From D towards DQG, one inequality at a time: HGeP, (8e, 8o)

The model geometry is linear, with these bond lengths in Å: Ge–P 2.00; Ge–H 1.53. H is the Coulomb Hamiltonian of 8 electrons in the 8 natural orbitals of a ¹A₁ CASSCF/def2-SVP solution, with 20 inner orbitals (11 a₁, 1 a₂, 4 b₁, 4 b₂) kept full. This finite model is defined by its integrals in double precision, and its lower bounds say nothing about the continuum.

Orbitals (C2v labels; main atomic weights):
1 (a₁): σ(Ge–H); Ge 4s 44%, H 1s 35%
2 (a₁): σ(Ge–P); P 3p 47%, Ge 4p 26%
3 (b₁), 4 (b₂): π(Ge–P); P 3p 57%, Ge 4p 42%
5 (b₁), 6 (b₂): π*(Ge–P); Ge 4p 57%, P 3p 43%
7 (a₁): σ*(Ge–P, Ge–H); Ge 4s 39%, P 3p 28%, H 1s 27%
8 (a₁): σ*(Ge–P, Ge–H); Ge 4p 46%, H 1s 21%, non-valence 10%

The determinant Φ with occupations |22220000⟩ lies at −2416.2431 hartree. E is H's lowest singlet eigenvalue, in millihartree (mEh) from there, and −E will be called the correlation energy. Starting from the D lower bound, how much does each short violated inequality of type Q or G buy?

Energy bounds are rounded outwards (lower ones down, upper ones up). The gaps and percentages that follow come from the printed numbers.

⟨H⟩ is linear in the one- and two-electron density matrices (the moments), so its minimum under conditions that every state obeys is a lower bound, here certified in interval arithmetic. The minimizing moments are called the optimum. With annihilators a, occupations n = a†a and their total N, ⟨B†B⟩ ≥ 0 for any linear combination B of monomials aa (D), a†a† (Q) or a†a (G). The moments are spin-invariant, and obey the sum rules ⟨X(N − 8)⟩ = ⟨XS_z⟩ = 0 for X = 1 or a†a.

Full CI (492 ¹A₁ functions) gives a state Ψ with the leading weights |22220000⟩ 0.878, |22022000⟩ 0.022, |22200200⟩ 0.022, |22111100⟩ 0.022, |21121010⟩ 0.0084, |21210110⟩ 0.0084 and occupations 1.973, 1.953, 1.908, 1.908, 0.094, 0.094, 0.059, 0.013. Ψ proves E ≤ −101.46 and is numerically exact, so a lower bound's gap to that is its own slack. D gives E ≥ −3422.8, a gap of 3274% of the correlation energy, and DQG gives E ≥ −114.43 (13%, in 0.1 s). Each step below finds a few monomials that expose a violation in the last optimum, imposes the condition on all their combinations (a small block of its matrix), and minimizes again. Progress is given as a share of the way from D to DQG. Moments are uncertified, and those of the D optimum include the occupations 3.635, 3.513, 0.002, 0.002, 0.002, 0.002, 0.771, 0.074.

Step 1. The optimum violates G on orbitals 1 [σ(Ge–H)] and 2 [σ(Ge–P)]. For B = a†₁↑a₂↑, B†B = (1−n₁↑)n₂↑ = n₂↑ − n₁↑n₂↑ has the mean 0.013 in Ψ, but −2.971 in that optimum. Then E ≥ −2957.8, up by 465.0, and 14% of the way.

Step 2. The optimum violates Q on orbital 1 [σ(Ge–H)]. For B = a†₁↑a†₁↓, B†B = (1−n₁↑)(1−n₁↓) = 1 − n₁↑ − n₁↓ + n₁↑n₁↓ has the mean 0.007 in Ψ, but −2.176 in that optimum. Then E ≥ −2601.1, up by 356.7, and 25% of the way.

Step 3. The optimum violates G on orbitals 1 [σ(Ge–H)] and 2 [σ(Ge–P)]. Take B₁ = a†₁↑a₂↓ and B₂ = a†₂↑a₁↓.
rounded mean of | Ψ | after step 2
B₁†B₁ = (1−n₁↑)n₂↓ = n₂↓ − n₁↑n₂↓ | 0.010 | −0.034
B₂†B₂ = n₁↓(1−n₂↑) = n₁↓ − n₁↓n₂↑ | 0.020 | −0.237
B₁†B₂ = a†₂↓a₁↑a†₂↑a₁↓ = −a†₂↑a†₂↓a₁↓a₁↑ | −0.006 | 1.571
The last column's −0.237 for B₂ is already impossible, and the cross term makes it worse. For B = B₁ − B₂, ⟨B†B⟩ = −0.034 − 0.237 − 2×1.571 = −3.413, against 0.042 in Ψ. Then E ≥ −2382.6, up by 218.5, and 31% of the way.

Step 4. The optimum violates G on orbitals 1 [σ(Ge–H)], 2 [σ(Ge–P)] and 7 [σ*(Ge–P, Ge–H)]. Take B₁ = a†₁↑a₂↑ and B₂ = a†₇↑a₂↑.
rounded mean of | Ψ | after step 3
B₁†B₁ = (1−n₁↑)n₂↑ = n₂↑ − n₁↑n₂↑ | 0.013 | 0.000
B₂†B₂ = n₂↑(1−n₇↑) = n₂↑ − n₂↑n₇↑ | 0.965 | −0.185
B₁†B₂ = −n₂↑a†₇↑a₁↑ | 0.000 | 1.029
The last column's −0.185 for B₂ is already impossible, and the cross term makes it worse. For B = B₁ − B₂, ⟨B†B⟩ = 0.000 − 0.185 − 2×1.029 = −2.243, against 0.978 in Ψ. Then E ≥ −2319.9, up by 62.7, and 33% of the way.

Step 5. The optimum violates G on orbitals 1 [σ(Ge–H)] and 2 [σ(Ge–P)]. Take B₁ = a†₁↑a₂↓ and B₂ = a†₁↑a₁↓.
rounded mean of | Ψ | after step 4
B₁†B₁ = (1−n₁↑)n₂↓ = n₂↓ − n₁↑n₂↓ | 0.010 | 0.357
B₂†B₂ = (1−n₁↑)n₁↓ = n₁↓ − n₁↑n₁↓ | 0.007 | −0.246
B₁†B₂ = (1 − n₁↑)a†₂↓a₁↓ | 0.002 | −0.994
The last column's −0.246 for B₂ is already impossible, and the cross term makes it worse. For B = B₁ + B₂, ⟨B†B⟩ = 0.357 − 0.246 − 2×0.994 = −1.877, against 0.021 in Ψ. Then E ≥ −2146.3, up by 173.6, and 39% of the way.

Step 6. The optimum violates Q on orbitals 2 [σ(Ge–P)] and 7 [σ*(Ge–P, Ge–H)]. Take B₁ = a†₇↑a†₇↓ and B₂ = a†₂↑a†₂↓.
rounded mean of | Ψ | after step 5
B₁†B₁ = (1−n₇↑)(1−n₇↓) = 1 − n₇↑ − n₇↓ + n₇↑n₇↓ | 0.955 | 0.230
B₂†B₂ = (1−n₂↑)(1−n₂↓) = 1 − n₂↑ − n₂↓ + n₂↑n₂↓ | 0.009 | −0.093
B₁†B₂ = a₇↓a₇↑a†₂↑a†₂↓ = a†₂↑a†₂↓a₇↓a₇↑ | −0.085 | −0.717
The last column's −0.093 for B₂ is already impossible, and the cross term makes it worse. For B = B₁ + B₂, ⟨B†B⟩ = 0.230 − 0.093 − 2×0.717 = −1.297, against 0.794 in Ψ. Then E ≥ −2098.6, up by 47.7, and 40% of the way.

Step 7. The optimum violates Q on orbitals 1 [σ(Ge–H)] and 2 [σ(Ge–P)]. For B = a†₁↑a†₂↓, B†B = (1−n₁↑)(1−n₂↓) = 1 − n₁↑ − n₂↓ + n₁↑n₂↓ has the mean 0.003 in Ψ, but −0.615 in that optimum. Then E ≥ −1898.8, up by 199.8, and 46% of the way.

Step 8. The optimum violates G on orbitals 2 [σ(Ge–P)], 3 [π(Ge–P)] and 7 [σ*(Ge–P, Ge–H)]. Take B₁ = a†₇↑a₃↓ and B₂ = a†₂↑a₃↓.
rounded mean of | Ψ | after step 7
B₁†B₁ = n₃↓(1−n₇↑) = n₃↓ − n₃↓n₇↑ | 0.931 | −0.147
B₂†B₂ = (1−n₂↑)n₃↓ = n₃↓ − n₂↑n₃↓ | 0.018 | −0.209
B₁†B₂ = −n₃↓a†₂↑a₇↑ | −0.001 | −0.771
The last column's −0.209 for B₂ is already impossible, and the cross term makes it worse. For B = B₁ + B₂, ⟨B†B⟩ = −0.147 − 0.209 − 2×0.771 = −1.898, against 0.947 in Ψ. Then E ≥ −1896.9, up by 1.9, and 46% of the way.

Step 9. The optimum violates G on orbitals 2 [σ(Ge–P)], 4 [π(Ge–P)] and 7 [σ*(Ge–P, Ge–H)]. Take B₁ = a†₇↑a₄↓ and B₂ = a†₂↑a₄↓.
rounded mean of | Ψ | after step 8
B₁†B₁ = n₄↓(1−n₇↑) = n₄↓ − n₄↓n₇↑ | 0.931 | −0.305
B₂†B₂ = (1−n₂↑)n₄↓ = n₄↓ − n₂↑n₄↓ | 0.018 | −0.432
B₁†B₂ = −n₄↓a†₂↑a₇↑ | −0.001 | −1.536
The last column's −0.432 for B₂ is already impossible, and the cross term makes it worse. For B = B₁ + B₂, ⟨B†B⟩ = −0.305 − 0.432 − 2×1.536 = −3.809, against 0.947 in Ψ. Then E ≥ −1719.2, up by 177.7, and 51% of the way.

Step 10. The optimum violates G on orbital 2 [σ(Ge–P)]. For B = a†₂↑a₂↓, B†B = (1−n₂↑)n₂↓ = n₂↓ − n₂↑n₂↓ has the mean 0.014 in Ψ, but −0.401 in that optimum. Then E ≥ −1706.9, up by 12.3, and 52% of the way.

Some later steps, taken in the same way:
step | type | the block's lowest eigenvalue | E ≥ | of the way | gap over −E
15 | G | −0.45 | −1556.4 | 56% | 1434%
20 | G | −0.43 | −1446.3 | 60% | 1325%
30 | G | −0.36 | −1351.3 | 63% | 1232%
40 | G | −0.43 | −1293.1 | 64% | 1174%

At step 10, withdrawing the block of step 1, 2, 3, 4, 5, 6, 7, 8, 9 or 10 would cost under 0.1, 323.4, 45.1, 27.0, 301.1, 67.1, 221.6, 190.0, 190.0 or 12.3 mEh. After step 40, the whole matrices still have an eigenvalue of −0.69 in Q and −3.2 in G.